Does a stack of five dielectric layers reflect at every angle up to 60°?

An infinite stack of period 1 has thicknesses d = 0.35, 0.1, 0.35, 0.05 and 0.15 and permittivities ε = 5, 4, 8, 16 and 10. Let ν be the period over the vacuum wavelength, and λ = (2πν)². Light that has angle θ in vacuum obeys −(p u′)′ = λ w u, with p = 1 and w = ε − sin²θ for TE waves, or p = 1/ε and w = 1 − sin²θ/ε for TM waves. The first gap runs from ν₁ to ν₂. Is any frequency in it for both polarizations and all θ ≤ 60°?

Bounds are rounded outwards (lower ones down, upper ones up). Percentages come from the printed numbers.

As θ grows w falls, so by min–max every edge rises, and only ν₂ at 0° and ν₁ at 60° matter. At 0° the two polarizations have the same bands, so start there with TE. The edges are the two lowest antiperiodic eigenvalues λⱼ = 1/xⱼ, and by Hadamard's theorem the period's transfer matrix has (2 + tr T)/4 = Π(1 − λxⱼ). A layer with r = d/p, m = wd and φ² = λrm multiplies (u, pu′) by [[cos φ, r sin φ/φ], [−λm sin φ/φ, cos φ]]. The running product T is a power series with exact rational coefficients, shown here cut short and rounded:

through layer | r | m | T₁₁ | T₁₂ | T₂₁ | T₂₂
1 | 0.35 | 1.75 | 1 − 0.30625λ + 0.015632λ² | 0.35 − 0.035729λ | −1.75λ + 0.17865λ² | 1 − 0.30625λ + 0.015632λ²
2 | 0.1 | 0.4 | 1 − 0.50125λ + 0.040854λ² | 0.45 − 0.074021λ | −2.15λ + 0.33881λ² | 1 − 0.46625λ + 0.037048λ²
3 | 0.35 | 2.8 | 1 − 1.7438λ + 0.56798λ² | 0.8 − 0.514875λ | −4.95λ + 3.2531λ² | 1 − 2.2163λ + 0.71859λ²
4 | 0.05 | 0.8 | 1 − 2.0113λ + 0.76723λ² | 0.85 − 0.64202λ | −5.75λ + 4.7525λ² | 1 − 2.8763λ + 1.1791λ²
5 | 0.15 | 1.5 | 1 − 2.9863λ + 1.7408λ² | 1 − 1.1747λ | −7.25λ + 8.4725λ² | 1 − 4.2638λ + 2.5157λ²

The full, unrounded product has
(2 + tr T)/4 ≈ 1 − 1.8125 λ + 1.064123 λ² − 0.2493613 λ³ + 0.03127762 λ⁴ − 0.002439645 λ⁵ + …

The xⱼ are the Green's operator's eigenvalues, all positive, and Newton's identities give its traces sₙ = Σ xⱼⁿ:
s₁ = Σr Σm/4 = 1×7.25/4 = 1.8125
s₂ ≈ 1.8125 s₁ − 1.064123 × 2 ≈ 1.156910
s₃ ≈ 1.8125 s₂ − 1.064123 s₁ + 0.2493613 × 3 ≈ 0.9162603
s₄ ≈ 1.8125 s₃ − 1.064123 s₂ + 0.2493613 s₁ − 0.03127762 × 4 ≈ 0.7564841
s₅ ≈ 1.8125 s₄ − 1.064123 s₃ + 0.2493613 s₂ − 0.03127762 s₁ + 0.002439645 × 5 ≈ 0.6401099

Since x₁ ≤ s₁, ν₁ ≥ 0.118 (Lyapunov, Krein). The ratio sₙ/sₙ₋₁ bounds x₁ from below, being a weighted mean of the xⱼ. Likewise the roots of (s₃ − xs₂)(s₅ − xs₄) = (s₄ − xs₃)² are Ritz values, and bound x₁ and x₂ from below. From these s₂ to s₅, x² − 1.32992x + 0.399401 ≈ 0, so x₁ ≥ 0.87177 and x₂ ≥ 0.458. Each leaves less of s₅ for the other: x₁⁵ + x₂⁵ ≤ s₅, with x₂ ≤ x₁, gives x₁ ≤ 0.90881 and x₂ ≤ 0.672. The exact traces confirm all four. Without rounding, in terms of ν = 1/(2π√x), and ending at other traces, against a true gap of about 0.039748 (uncertified, from the roots of 2 + tr T):

last trace | ν₁ | ν₂ | share of the gap proved
1 | ≥ 0.118 | ≥ 0.167 | none
2 | [0.153, 0.200] | ≥ 0.182 | none
3 | [0.161, 0.179] | ≥ 0.183 | 10.1%
4 | [0.1648, 0.1745] | [0.186, 0.437] | 28.9%
5 | [0.1669, 0.1705] | [0.194, 0.236] | 59.1%
6 | [0.16812, 0.16860] | [0.2041, 0.2115] | 89.3%
7 | [0.168294, 0.168340] | [0.2074, 0.2086] | 98.3%
8 | [0.1683113, 0.1683154] | [0.20797, 0.20813] | 99.8%
9 | [0.1683128, 0.1683132] | [0.208049, 0.208070] | 99.97%

For TM at 60°:

through layer | r | m | T₁₁ | T₁₂ | T₂₁ | T₂₂
1 | 1.75 | 0.2975 | 1 − 0.26031λ + 0.011294λ² | 1.75 − 0.15185λ | −0.2975λ + 0.025814λ² | 1 − 0.26031λ + 0.011294λ²
2 | 0.4 | 0.08125 | 1 − 0.39556λ + 0.026538λ² | 2.15 − 0.28658λ | −0.37875λ + 0.052239λ² | 1 − 0.41875λ + 0.028676λ²
3 | 2.8 | 0.3171875 | 1 − 1.9001λ + 0.53830λ² | 4.95 − 2.8283λ | −0.69594λ + 0.39285λ² | 1 − 1.5448λ + 0.43933λ²
4 | 0.8 | 61/1280 | 1 − 2.4759λ + 0.89240λ² | 5.75 − 4.1635λ | −0.74359λ + 0.49697λ² | 1 − 1.7997λ + 0.60513λ²
5 | 1.5 | 0.13875 | 1 − 3.6954λ + 1.9360λ² | 7.25 − 7.5135λ | −0.88234λ + 0.92270λ² | 1 − 2.7016λ + 1.3996λ²

The full, unrounded product has
(2 + tr T)/4 ≈ 1 − 1.599248 λ + 0.8338941 λ² − 0.1736018 λ³ + 0.01934805 λ⁴ − 0.001341099 λ⁵ + …

s₁ = Σr Σm/4 = 7.25×0.88234375/4 = 1.599248046875
s₂ ≈ 1.599248 s₁ − 0.8338941 × 2 ≈ 0.8898060
s₃ ≈ 1.599248 s₂ − 0.8338941 s₁ + 0.1736018 × 3 ≈ 0.6102224
s₄ ≈ 1.599248 s₃ − 0.8338941 s₂ + 0.1736018 s₁ − 0.01934805 × 4 ≈ 0.4341331
s₅ ≈ 1.599248 s₄ − 0.8338941 s₃ + 0.1736018 s₂ − 0.01934805 s₁ + 0.001341099 × 5 ≈ 0.3156607

From these s₂ to s₅, x² − 1.14625x + 0.298192 ≈ 0, so x₁ ≥ 0.74713 and x₂ ≥ 0.399. Then x₁ ≤ 0.78889 and x₂ ≤ 0.608. The exact traces confirm all four. Without rounding, in terms of ν = 1/(2π√x), and ending at other traces, against a true gap of about 0.036995:

last trace | ν₁ | ν₂ | share of the gap proved
1 | ≥ 0.125 | ≥ 0.177 | none
2 | [0.163, 0.214] | ≥ 0.194 | none
3 | [0.172, 0.193] | ≥ 0.195 | 5.41%
4 | [0.176, 0.189] | [0.198, 0.490] | 24.3%
5 | [0.1791, 0.1842] | [0.204, 0.252] | 53.5%
6 | [0.18089, 0.18167] | [0.2139, 0.2223] | 87.1%
7 | [0.181184, 0.181259] | [0.2175, 0.2188] | 98.0%
8 | [0.1812126, 0.1812196] | [0.21811, 0.21828] | 99.7%
9 | [0.1812152, 0.1812159] | [0.218197, 0.218220] | 99.96%

So ν₁ at 60° lies in [0.1812152, 0.1812159] for TM, and nine traces likewise put it in [0.17590, 0.17591] for TE, against [0.208049, 0.208070] for ν₂ at 0°. Hence 0.1812159 < ν < 0.208049 is in the gap throughout, which is 68% of the gap proved at 0°.